Bosons with frustrated hopping on the kagome lattice at fixed chemical potential: moment bootstrap

Each site of the infinite kagome lattice (corner-sharing triangles) holds any number of bosons, n = b†b. A site has 4 neighbours.
H = Σ_⟨ij⟩ (b_i†b_j + h.c.) + (3/2) Σ n_i(n_i − 1) − ½ Σ n_i.
Bound e, the lowest energy per site over all particle numbers.

Bounds and proved ranges are rounded outwards (lower ends down, upper ends up). Gaps come from the rounded bounds.

For a first lower bound, dropping (b_i + b_j)†(b_i + b_j) ≥ 0 from every bond leaves (3/2)n(n − 1) − (9/2)n on each site. For n = 0, 1, 2, … this convex function starts 0, −9/2, −6, −9/2, 0, so e ≥ −6.

Trial states give the upper bounds −1.498 from a mean-field product with ⟨n⟩ = 1.10 and |⟨b⟩| = 0.97; −1.534 from a product of clusters of 3 sites.

The bootstrap works with the moments of a large periodic lattice's ground state, which stays a ground state when averaged over the space group, complex conjugation and the global phase. Let 1 be a neighbour of site 0, and average over the choices. Then
e = −½⟨n⟩ + (3/2)⟨b†²b²⟩ + 4⟨b₀†b₁⟩.
Minimizing this under constraints that the ground state obeys gives a lower bound. For any operators O, the matrix ⟨O†O′⟩ is positive (positivity), and ⟨[H, O]⟩ = 0 (stationarity). As no O can lower the energy, the matrix G(O, O′) = ½⟨O†[H, O′] + O′†[H, O]⟩ is positive too (stability). For example,
G(b, b) = ½⟨n⟩ − 3⟨b†²b²⟩ − 4⟨b₀†b₁⟩
G(b†, b†) = −1/2 + (11/2)⟨n⟩ + 3⟨b†²b²⟩ + 4⟨b₀†b₁⟩
G(n, n) = −4⟨b₀†b₁⟩
G(b², b²) = −2⟨b†²b²⟩ − 6⟨b†³b³⟩ − 8⟨b₀†²b₀b₁⟩
G(b†b², b†b²) = −(5/2)⟨b†²b²⟩ − (17/2)⟨b†³b³⟩ − 3⟨b†⁴b⁴⟩ − 8⟨b₀†²b₀b₁⟩ − 4⟨b₀†³b₀²b₁⟩
G(b†², b†²) = 4 + 44⟨n⟩ + 38⟨b†²b²⟩ + 6⟨b†³b³⟩ + 16⟨b₀†b₁⟩ + 8⟨b₀†²b₀b₁⟩
G(b, b†b²) = −(5/2)⟨b†²b²⟩ − 3⟨b†³b³⟩ − 4⟨b₀†²b₀b₁⟩

The first rung is positivity for the operators 1, b₀², b₀³, and b, b† and n on site 0 and its 4 neighbours. Later rungs add stationarity and stability, which grow with the moments in use, and these groups of operators with their adjoints (not counting any that the first rung has):
hops (8 operators): b_i†b_j, n_j on bonds at site 0
far (44 operators): b within three steps
two-step (28 operators): b_i†b_k for two-step paths that contain site 0, other than the hops
cubics (42 operators): b_i, n_i b_i, n_i b_j, b_i†b_j² on the hops' bonds
pairs (17 operators): b_i², b_i b_j there
quartics (25 operators): b_i†²b_i², b_i†²b_i b_j, n_i n_j there
integers: ⟨O†(n₀ − m)(n₀ − m − 1)O′⟩ is positive, for m = 0…3 and O of degree 2 or less
Each dual certificate is checked in interval arithmetic. Its residual is controlled by a priori bounds ⟨b†ᵏbᵏ⟩ ≤ 2.5, 3.8, 6.5, 13, … for k = 1, 2, …, which follow from G(bᵏ, bᵏ) ≥ 0.

Each row keeps the earlier constraints. Where there was a choice, the first column shows the gap that each candidate would leave, and the best was taken. Gaps to −1.534 are relative to the size of the best trial state's hopping energy, which is 1.90.
gap if added | added | moments | largest matrix | e ≥ | gap | seconds (other candidates excluded)
– | first rung | 9 | 6 | −2.667 | 60% | 0.02
– | stationarity and stability | 15 | 6 | −2.667 | 60% | 0.03
hops 29%, far 60%, two-step 44%, cubics 36%, pairs 60%, quartics 51%, integers 51% | hops | 58 | 14 | −2.080 | 29% | 0.05
far 29%, two-step 22%, cubics 25%, pairs 28%, quartics 23%, integers 29% | two-step | 178 | 42 | −1.958 | 22% | 0.2
far 22%, cubics 19%, pairs 20%, quartics 16%, integers 22% | quartics | 368 | 67 | −1.840 | 16% | 0.7
far 16%, cubics 15%, pairs 16%, integers 16% | cubics | 509 | 67 | −1.812 | 15% | 1
far 14%, pairs 15%, integers 14% | far | 848 | 67 | −1.803 | 14% | 4
pairs 14%, integers 14% | integers | 861 | 67 | −1.799 | 14% | 4
– | pairs | 861 | 67 | −1.797 | 14% | 4
The last rung has 104 stationarity equations. Its gap is 21% without stability, 21% without hops, 19% without two-step, 19%* without quartics, 15% without cubics and still 14% without any one of stationarity, far, integers or pairs. An asterisk means that the solver stalled short of the optimum, and the entry is the best that was certified with those constraints or some of them.

Some optimal moments of the first and last rungs follow. They are uncertified, and quantities at an optimum use their unrounded values. Extremizing a moment on the last rung, with the energy held below the best trial state's, proves a range for it. A dash marks a first-rung moment that isn't in e, or a range that wasn't calculated.
moment | first rung | last rung | proved range
⟨n⟩ | 1.33 | 1.14 | 0.83 to 1.39
⟨b†²b²⟩ | 0.44 | 0.51 | 0.12 to 0.92
⟨b₀†b₁⟩ | −0.67 | −0.50 | −0.60 to −0.31
⟨n₀n₁⟩ | – | 1.218 | –
⟨b†³b³⟩ | – | 0.107 | –
At the last optimum, G(b, b†b²)² ≤ G(b, b) G(b†b², b†b²) reads 0.128² ≤ 1.04 × 1.08. The bounds leave open whether the density is exactly 1. Maximizing e under the same constraints, with no trial state, gives e ≤ −0.693. In all, −1.797 ≤ e ≤ −1.534. Fitted to the last rung's moments, the operator A ≈ b₀ + 0.67n₀b₀ + 0.5 Σ_j b_j + 0.0086n₀ Σ_j b_j + 0.32 Σ_j n_j b_j has ⟨A†A⟩ = 0.0038 before rounding, against 1.1 for its first term alone, so its square is a nearly tight constraint.

With stationarity, stability, hops, two-step and quartics added, at other chemical potentials:
coefficient of Σ n | e ≥ | trial state's e | ⟨n⟩
1 | −0.50 | −0.28 | 0.28 to 0.95
1/4 | −1.08 | −0.79 | 0.48 to 1.21
−5/4 | −2.81 | −2.46 | 0.97 to 1.74
−2 | −3.98 | −3.59 | 1.23 to 2.00